Anticommuting sets for the Majorana–Hubbard model on an open ladder of three rungs

The γᵢ are Hermitian, with γᵢγⱼ + γⱼγᵢ = 2δᵢⱼ, and act on 8 states, of both fermion parities. A string is a Hermitian product such as iγ₁γ₂, and squares to 1. Enclose the lowest eigenvalue E₀ of
  H = 2iγ₁γ₂ + 2iγ₁γ₃ + iγ₂γ₄ + 2iγ₃γ₄ + iγ₃γ₅ + 2iγ₄γ₆ + 2iγ₅γ₆ + 2γ₁γ₂γ₃γ₄ + 2γ₃γ₄γ₅γ₆

Bounds are rounded outwards (lower ones down, upper ones up). Percentages come from the rounded numbers as printed.

Giving each term its own lowest eigenvalue, E₀ ≥ −16. These terms anticommute:
  iγ₁γ₂ with iγ₁γ₃, iγ₂γ₄
  iγ₁γ₃ with iγ₃γ₄, iγ₃γ₅, γ₃γ₄γ₅γ₆
  iγ₂γ₄ with iγ₃γ₄, iγ₄γ₆, γ₃γ₄γ₅γ₆
  iγ₃γ₄ with iγ₃γ₅, iγ₄γ₆
  iγ₃γ₅ with iγ₅γ₆, γ₁γ₂γ₃γ₄
  iγ₄γ₆ with iγ₅γ₆, γ₁γ₂γ₃γ₄
A sum Σ aP of mutually anticommuting strings squares to Σ a², so it is at least −√(Σ a²). Splitting the terms into such groups,
  2iγ₁γ₃ + 2iγ₃γ₄ + iγ₃γ₅ ≥ −√(4 + 4 + 1) = −3
  iγ₂γ₄ + 2γ₃γ₄γ₅γ₆ ≥ −√(1 + 4) = −√5
  2iγ₄γ₆ + 2iγ₅γ₆ ≥ −√(4 + 4) = −2√2
  2iγ₁γ₂ + 2γ₁γ₂γ₃γ₄ ≥ −4 (term by term)
and E₀ ≥ −7 − 2√2 − √5 ≥ −12.0645.

Putting a = ⟨P⟩ gives Σ⟨P⟩² ≤ 1 on any such set. These inequalities can be added with weights, even where the sets overlap. The weighted sets
  1 × {iγ₁γ₂, iγ₁γ₃}
  1 × {iγ₃γ₅, γ₁γ₂γ₃γ₄}
  1 × {iγ₂γ₄, iγ₃γ₄, iγ₄γ₆}
  1 × {iγ₄γ₆, iγ₅γ₆}
  1 × {iγ₁γ₃, γ₃γ₄γ₅γ₆}
add up to ⟨iγ₁γ₂⟩² + 2⟨iγ₁γ₃⟩² + ⟨iγ₂γ₄⟩² + ⟨iγ₃γ₄⟩² + ⟨iγ₃γ₅⟩² + 2⟨iγ₄γ₆⟩² + ⟨iγ₅γ₆⟩² + ⟨γ₁γ₂γ₃γ₄⟩² + ⟨γ₃γ₄γ₅γ₆⟩² ≤ 5. By Cauchy–Schwarz, with each squared coupling divided by its coefficient in that sum,
  ⟨H⟩² ≤ 5·(4 + 4/2 + 1 + 4 + 1 + 4/2 + 4 + 4 + 4) = 130,
so E₀ ≥ −√130 ≥ −11.4018.

For an upper bound, start from the state with iγ₁γ₂ = iγ₄γ₆ = −1, iγ₃γ₅ = 1. With c = cos θ and s = sin θ, U = exp(iθG/2) has U†PU = cP + i·sPG if P anticommutes with G. Apply U in turn for
  G = iγ₃γ₆, c₁ = 3/5, s₁ = 4/5
  G = iγ₄γ₅, c₂ = 15/17, s₂ = 8/17
Only products of the fixed strings have nonzero means in the starting state, so ⟨iγ₁γ₂⟩ = ⟨γ₃γ₄γ₅γ₆⟩ = −1, ⟨iγ₁γ₃⟩ = ⟨iγ₂γ₄⟩ = 0, ⟨iγ₃γ₄⟩ = ⟨iγ₅γ₆⟩ = ⟨γ₁γ₂γ₃γ₄⟩ = −s₁c₂ − c₁s₂ = −84/85, ⟨iγ₃γ₅⟩ = c₁c₂ − s₁s₂ = 13/85, ⟨iγ₄γ₆⟩ = −c₁c₂ + s₁s₂ = −13/85. This gives ⟨H⟩ = 2·(−1) + 2·(−84/85) + 13/85 + 2·(−13/85) + 2·(−84/85) + 2·(−84/85) + 2·(−1) = −857/85 ≤ −10.0823.

Hence −11.4018 ≤ E₀ ≤ −10.0823, a gap of 13% of the trial energy's depth below the spectrum's mean (at 0). Numerically (uncertified) E₀ ≈ −10.1807, so the lower bound has 93% of the slack. In the numerical ground state the sets have Σ⟨P⟩² ≈ 1.00, 0.99, 1.00, 1.00, 1.00. Equality in the bound would need, among other things, ⟨iγ₂γ₄⟩ ≈ −0.44, ⟨iγ₃γ₅⟩ ≈ −0.44 and ⟨iγ₁γ₃⟩ ≈ −0.44, where that state has 0.17, 0.17 and −0.18.